A sum of squares for the Hubbard model on a square

The operator cᵢσ removes an electron of spin σ, with nᵢσ = c†ᵢσcᵢσ and nᵢ = nᵢ↑ + nᵢ↓. Summing over both spins, over all sites and over the bonds 1–2, 1–4, 2–3, 3–4, H = −Σ t(c†ᵢσcⱼσ + h.c.) + Σ U nᵢ↑nᵢ↓. There are N particles. Enclose the lowest eigenvalue E₀ for
  (a) t = 3; U = 4; N = 4
  (b) t = 3; U = 1; N = 4

(a) The aim is to write the energy as a constant plus squares A†A, whose means cannot be negative. H is unchanged by complex conjugation, ↑ ↔ ↓ and the site permutations (1 2 3 4) and (1 3). Average the ground state over the group that these generate, and write ≃ between operators that then have equal means. Then H ≃ −48c†₁↑c₂↑ + 16n₁↑n₁↓. Take
  A₁ = 4c₁↑ − 5c₂↑ + 6c₃↑ − 6c₄↑ − 4n₁↓c₁↑ − 3n₂↓c₂↑ + 4n₃↓c₃↑
    A₁†A₁ = 16n₁↑ + 25n₂↑ + 36n₃↑ + 36n₄↑ − 16n₁↑n₁↓ + 39n₂↑n₂↓ + 64n₃↑n₃↓ − (20c†₁↑c₂↑ − 24c†₁↑c₃↑ + 24c†₁↑c₄↑ + 30c†₂↑c₃↑ − 30c†₂↑c₄↑ + 36c†₃↑c₄↑ − 20n₁↓c†₁↑c₂↑ + 24n₁↓c†₁↑c₃↑ − 24n₁↓c†₁↑c₄↑ + 12n₂↓c†₁↑c₂↑ + 18n₂↓c†₂↑c₃↑ − 18n₂↓c†₂↑c₄↑ − 16n₃↓c†₁↑c₃↑ + 20n₃↓c†₂↑c₃↑ + 24n₃↓c†₃↑c₄↑ − 12n₁↓n₂↓c†₁↑c₂↑ + 16n₁↓n₃↓c†₁↑c₃↑ + 12n₂↓n₃↓c†₂↑c₃↑ + h.c.) ≃ 113n₁↑ − 220c†₁↑c₂↑ + 108c†₁↑c₃↑ + 87n₁↑n₁↓ − 60n₁↑c†₁↓c₂↓ + 20n₁↑c†₁↓c₃↓ − 32n₁↑n₃↑c†₁↓c₃↓
  A₂ = 10c†₁↑ + 4c†₂↑ + 3c†₃↑ + 6c†₄↑ − 6n₁↓c†₁↑ + 3n₃↓c†₃↑
    A₂†A₂ = 161 − 100n₁↑ − 84n₁↓ − 16n₂↑ − 9n₃↑ + 27n₃↓ − 36n₄↑ + 84n₁↑n₁↓ − 27n₃↑n₃↓ − (40c†₁↑c₂↑ + 30c†₁↑c₃↑ + 60c†₁↑c₄↑ + 12c†₂↑c₃↑ + 24c†₂↑c₄↑ + 18c†₃↑c₄↑ − 24n₁↓c†₁↑c₂↑ − 18n₁↓c†₁↑c₃↑ − 36n₁↓c†₁↑c₄↑ + 30n₃↓c†₁↑c₃↑ + 12n₃↓c†₂↑c₃↑ + 18n₃↓c†₃↑c₄↑ − 18n₁↓n₃↓c†₁↑c₃↑ + h.c.) ≃ 161 − 218n₁↑ − 260c†₁↑c₂↑ − 108c†₁↑c₃↑ + 57n₁↑n₁↓ + 60n₁↑c†₁↓c₂↓ − 24n₁↑c†₁↓c₃↓ + 36n₁↑n₃↑c†₁↓c₃↓
  (Σn − 4) ≃ −4 + 8n₁↑, whose mean is 0
Let W = A₁†A₁ + A₂†A₂ + 13(Σn − 4), and compare it with the energy term by term:
operator | coefficient in W | in 10H
c†₁↑c₂↑ | −220 − 260 = −480 | −480
n₁↑n₁↓ | 87 + 57 = 144 | 160
n₁↑ | 113 − 218 + 13·8 = −1 | 0
c†₁↑c₃↑ | 108 − 108 = 0 | 0
n₁↑c†₁↓c₂↓ | −60 + 60 = 0 | 0
n₁↑c†₁↓c₃↓ | 20 − 24 = −4 | 0
n₁↑n₃↑c†₁↓c₃↓ | −32 + 36 = 4 | 0
1 | 161 + 13·(−4) = 109 | 0
So 10H ≃ W − 109 + n₁↑ + 16n₁↑n₁↓ + 4n₁↑c†₁↓c₃↓ − 4n₁↑n₃↑c†₁↓c₃↓. As ⟨W⟩ ≥ 0 and products of n's have means in [0, 1] and the other terms in [−½, ½], E₀ ≥ (−109 − 2 − 2)/10 = −113/10 = −11.3.

For an upper bound, take the product (unnormalized; a ket lists its sites' occupations 0, ↑, ↓ or 2, and its own creation operators stand in the order of those sites, ↑ before ↓):
  3|20⟩ + 4|↑↓⟩ − 4|↓↑⟩ + 3|02⟩ on sites 1 and 2, with ⟨c†₁↑c₂↑⟩ = ⟨c†₁↓c₂↓⟩ = 12/25, ⟨n₁↑n₁↓⟩ = ⟨n₂↑n₂↓⟩ = 9/50
  3|20⟩ + 4|↑↓⟩ − 4|↓↑⟩ + 3|02⟩ on sites 3 and 4, with ⟨c†₃↑c₄↑⟩ = ⟨c†₃↓c₄↓⟩ = 12/25, ⟨n₃↑n₃↓⟩ = ⟨n₄↑n₄↓⟩ = 9/50
The blocks are created one after another. Between two of them, hopping has mean 0, and densities are independent. This gives −24·(12/25) = −288/25 from the hopping and 16·(9/50) = 72/25 from the interaction. So ⟨H⟩ = −8.64.

Hence −11.3 ≤ E₀ ≤ −8.64, a gap of 23% of the energy that the trial state gains by hopping (11.52). Numerically (uncertified) E₀ ≈ −9.4679, so the lower bound has 69% of the slack. Of the unrounded lower bound's slack in the ground state, in shares rounded to add up, the squares in turn hold 38%, 26%, and the leftover terms 36%.

(b) Average as before. Then H ≃ −48c†₁↑c₂↑ + 4n₁↑n₁↓. Take
  A₁ = c₁↑ − c₂↑ + c₃↑ − c₄↑
    A₁†A₁ = n₁↑ + n₂↑ + n₃↑ + n₄↑ − (c†₁↑c₂↑ − c†₁↑c₃↑ + c†₁↑c₄↑ + c†₂↑c₃↑ − c†₂↑c₄↑ + c†₃↑c₄↑ + h.c.) ≃ 4n₁↑ − 8c†₁↑c₂↑ + 4c†₁↑c₃↑
  A₂ = c†₁↑ + c†₂↑ + c†₃↑ + c†₄↑
    A₂†A₂ = 4 − n₁↑ − n₂↑ − n₃↑ − n₄↑ − (c†₁↑c₂↑ + c†₁↑c₃↑ + c†₁↑c₄↑ + c†₂↑c₃↑ + c†₂↑c₄↑ + c†₃↑c₄↑ + h.c.) ≃ 4 − 4n₁↑ − 8c†₁↑c₂↑ − 4c†₁↑c₃↑
Let W = 3A₁†A₁ + 3A₂†A₂:
operator | in W | in H
c†₁↑c₂↑ | 3·(−8) + 3·(−8) = −48 | −48
n₁↑n₁↓ | 0 | 4
n₁↑ | 3·4 + 3·(−4) = 0 | 0
c†₁↑c₃↑ | 3·4 + 3·(−4) = 0 | 0
1 | 3·4 = 12 | 0
So H ≃ W − 12 + 4n₁↑n₁↓. Thus E₀ ≥ −12.

For an upper bound, take the product:
  |20⟩ + |↑↓⟩ − |↓↑⟩ + |02⟩ on sites 1 and 2, with ⟨c†₁↑c₂↑⟩ = ⟨c†₁↓c₂↓⟩ = 1/2, ⟨n₁↑n₁↓⟩ = ⟨n₂↑n₂↓⟩ = 1/4
  |20⟩ + |↑↓⟩ − |↓↑⟩ + |02⟩ on sites 3 and 4, with ⟨c†₃↑c₄↑⟩ = ⟨c†₃↓c₄↓⟩ = 1/2, ⟨n₃↑n₃↓⟩ = ⟨n₄↑n₄↓⟩ = 1/4
This gives −24·(1/2) = −12 from the hopping and 4·(1/4) = 1 from the interaction. So ⟨H⟩ = −11.

Hence −12 ≤ E₀ ≤ −11, a gap of 8.3% of the energy that the trial state gains by hopping (12). Numerically E₀ ≈ −11.2826, so the lower bound has 72% of the slack. The squares hold 2%, 2%, and the leftover terms 96%.